Contact wells on a line

A particle on the line has H = −d²/dx² − Σgᵢδ(x − xᵢ) (ħ²/2m = 1), with g = (3, −2) at the points 0, 2. Enclose the lowest energy E₀.

Bounds are rounded outwards (lower ones down, upper ones up). Gaps and percentages come from the rounded numbers as printed.

At fixed values v on the wells, the least ∫(ψ′² + κ²ψ²) is κv·Mv. A stretch of length L adds coth κL to M's diagonal at both ends and −1/sinh κL between them, and a half-line adds 1. So E₀ ≥ −κ² exactly when κM − diag g ≥ 0, and as no off-diagonal entry is positive it is enough that κ(Mv)ᵢ ≥ gᵢvᵢ for one positive v. Rational e^κ makes M rational.

κ = ln(9/2) gives (coth, 1/sinh) = (6577/6545, 648/6545) for L = 2. With v = (10, 1),
  (130572/6545) ln(9/2) ≥ 30, as (Mv)₁ = 26244/1309 − 648/6545 = 130572/6545
  (6642/6545) ln(9/2) ≥ −2, as (Mv)₂ = −1296/1309 + 13122/6545 = 6642/6545
so E₀ ≥ −ln²(9/2) > −2.263.

κ = ln 4 gives (coth, 1/sinh) = (257/255, 32/255) for L = 2. Then v = (1, 0) has Mv = (512/255, −32/255), and κv·Mv = (512/255) ln 4 < 3 = Σgv². So E₀ ≤ −ln²4 < −1.921.

So −2.263 ≤ E₀ ≤ −1.921, a gap of 15% of |E₀|. Numerically (uncertified) E₀ ≈ −2.2455. On the same scale the lower bound misses it by 0.78%, and the upper by 14%.